An expectation value from energy bounds for a quadratic-plus-quartic potential in three dimensions

(a) A particle in three dimensions has H = −∇² + V with V = 9r⁴ − r² (ħ²/2m = 1). E₀ is its lowest energy with angular momentum ℓ = 1. Enclose ⟨r²⟩₀, the average in the eigenstate of energy E₀.
(b) As in (a), with V = 9r⁴ − 9r².

Bounds are rounded outwards (lower ones down, upper ones up). Gaps and percentages come from the rounded numbers as printed.

(a) Writing ψ = rYf(r), with Y a spherical harmonic, makes f a radial function in 5 dimensions, with ∇²f = f″ + 4f′/r and weight r⁴.

If H + λO ≥ e, then E₀ + λ⟨O⟩₀ ≥ e. With an upper bound on E₀, each sign of λ bounds ⟨O⟩₀ from one side. Here O = r². Take f = (1 + 3r²/2)φ with φ = e^(−21r²/8), so that f′/φ = −63r³/8 − 9r/4. Averaging over the normalized φ², ⟨rⁿ⁺²⟩/⟨rⁿ⟩ = 2(n + 5)/21, so ⟨r²⟩ = 10/21, ⟨r⁴⟩ = 20/63, ⟨r⁶⟩ = 40/147 and ⟨r⁸⟩ = 880/3087. Then
  norm = ⟨9r⁴/4 + 3r² + 1⟩ = 5/7 + 10/7 + 1 = 22/7
  kinetic = ⟨3969r⁶/64 + 567r⁴/16 + 81r²/16⟩ = 135/8 + 45/4 + 135/56 = 855/28
  potential = ⟨81r⁸/4 + 99r⁶/4 + 6r⁴ − r²⟩ = 1980/343 + 330/49 + 40/21 − 10/21 = 4780/343
and E₀ ≤ (855/28 + 4780/343)/(22/7) = 61015/4312 < 14.151. That decimal is used below.

For real W(r), integrating ‖f′ + Wf‖² by parts gives H = A†A + U, with A = d/dr + W and U = V + div W − W², where div W = W′ + 4W/r (it is enough to treat f that vanish near r = 0). As A†A ≥ 0, H ≥ inf U, and a number lies under U if the difference can be written with no negative term.

With λ = 6, V becomes 9r⁴ + 5r². For W = 3r²/4 + 7r/2,
  div W = 9r/2 + 35/2 and W² = 9r⁴/16 + 21r³/4 + 49r²/4
  U = 135r⁴/16 − 21r³/4 − 29r²/4 + 9r/2 + 35/2
  U − 86/5 = 135r⁴/16 − 21r³/4 − 29r²/4 + 9r/2 + 3/10 = (r − 4/5)²(135r²/16 + 525r/64 + 15/32) + 3r³/64 + r²/160 ≥ 0
so H + 6O ≥ 86/5 = 17.2. Hence ⟨O⟩₀ ≥ (86/5 − 14.151)/6 = 3049/6000 > 0.508.

With λ = −2, V becomes 9r⁴ − 3r². For W = 23r²/8 + 9/10,
  div W = 69r/4 + 18/(5r) and W² = 529r⁴/64 + 207r²/40 + 81/100
  U = 47r⁴/64 − 327r²/40 + 69r/4 − 81/100 + 18/(5r)
  r(U − 627/50) = 47r⁵/64 − 327r³/40 + 69r²/4 − 267r/20 + 18/5 = (r − 4/5)²[(r − 3/2)²(47r/64 + 11/8) + 2(r − 9/8)² + 45r/256] + r⁴/320 + 43r³/1600 ≥ 0
so H − 2O ≥ 627/50 = 12.54. Hence ⟨O⟩₀ ≤ (627/50 − 14.151)/(−2) = 1611/2000 < 0.806.

So 0.508 ≤ ⟨r²⟩₀ ≤ 0.806, a gap of 79% of the observable's standard deviation (0.377). Numerically (uncertified) ⟨r²⟩₀ ≈ 0.6561. On the same scale the lower bound misses it by 39%, and the upper by 40%.

(b) Take f = (1 + 2r²)φ with φ = e^(−9r²/4), so that f′/φ = −9r³ − r/2. Averaging over the normalized φ², ⟨rⁿ⁺²⟩/⟨rⁿ⟩ = (n + 5)/9, so ⟨r²⟩ = 5/9, ⟨r⁴⟩ = 35/81, ⟨r⁶⟩ = 35/81 and ⟨r⁸⟩ = 385/729. Then
  norm = ⟨4r⁴ + 4r² + 1⟩ = 140/81 + 20/9 + 1 = 401/81
  kinetic = ⟨81r⁶ + 9r⁴ + r²/4⟩ = 35 + 35/9 + 5/36 = 1405/36
  potential = ⟨36r⁸ − 27r⁴ − 9r²⟩ = 1540/81 − 35/3 − 5 = 190/81
and E₀ ≤ (1405/36 + 190/81)/(401/81) = 13405/1604 < 8.358. That decimal is used below.

With λ = 4, V becomes 9r⁴ − 5r². For W = 129r²/50 + 23r/50 + 12/25,
  div W = 387r/25 + 23/10 + 48/(25r) and W² = 16641r⁴/2500 + 2967r³/1250 + 6721r²/2500 + 276r/625 + 144/625
  U = 5859r⁴/2500 − 2967r³/1250 − 19221r²/2500 + 9399r/625 + 2587/1250 + 48/(25r)
  r(U − 2827/250) = 5859r⁵/2500 − 2967r⁴/1250 − 19221r³/2500 + 9399r²/625 − 5774r/625 + 48/25 = (r − 1)²[(5859/2500)r(r − 2/3)² + (3399/625)(r − 1343/2266)² + 373/113300] + (1/625)(r − 2)² ≥ 0
so H + 4O ≥ 2827/250 = 11.308. Hence ⟨O⟩₀ ≥ (2827/250 − 8.358)/4 = 59/80 > 0.737.

With λ = −4, V becomes 9r⁴ − 13r². For W = 3r² − 33r/40 + 2/5,
  div W = 18r − 33/8 + 8/(5r) and W² = 9r⁴ − 99r³/20 + 4929r²/1600 − 33r/50 + 4/25
  U = 99r³/20 − 25729r²/1600 + 933r/50 − 857/200 + 8/(5r)
  r(U − 603/125) = 99r⁴/20 − 25729r³/1600 + 933r²/50 − 9109r/1000 + 8/5 = (r − 9/8)²[(99/20)(r − 1/2)² + 11r/1600 + 7/1600] + (1/32)(r − 19/20)² + 377r/512000 + 1/20480 ≥ 0
so H − 4O ≥ 603/125 = 4.824. Hence ⟨O⟩₀ ≤ (603/125 − 8.358)/(−4) = 1767/2000 < 0.884.

So 0.737 ≤ ⟨r²⟩₀ ≤ 0.884, a gap of 33% of the observable's standard deviation (0.440). Numerically (uncertified) ⟨r²⟩₀ ≈ 0.8088. On the same scale the lower bound misses it by 16%, and the upper by 17%.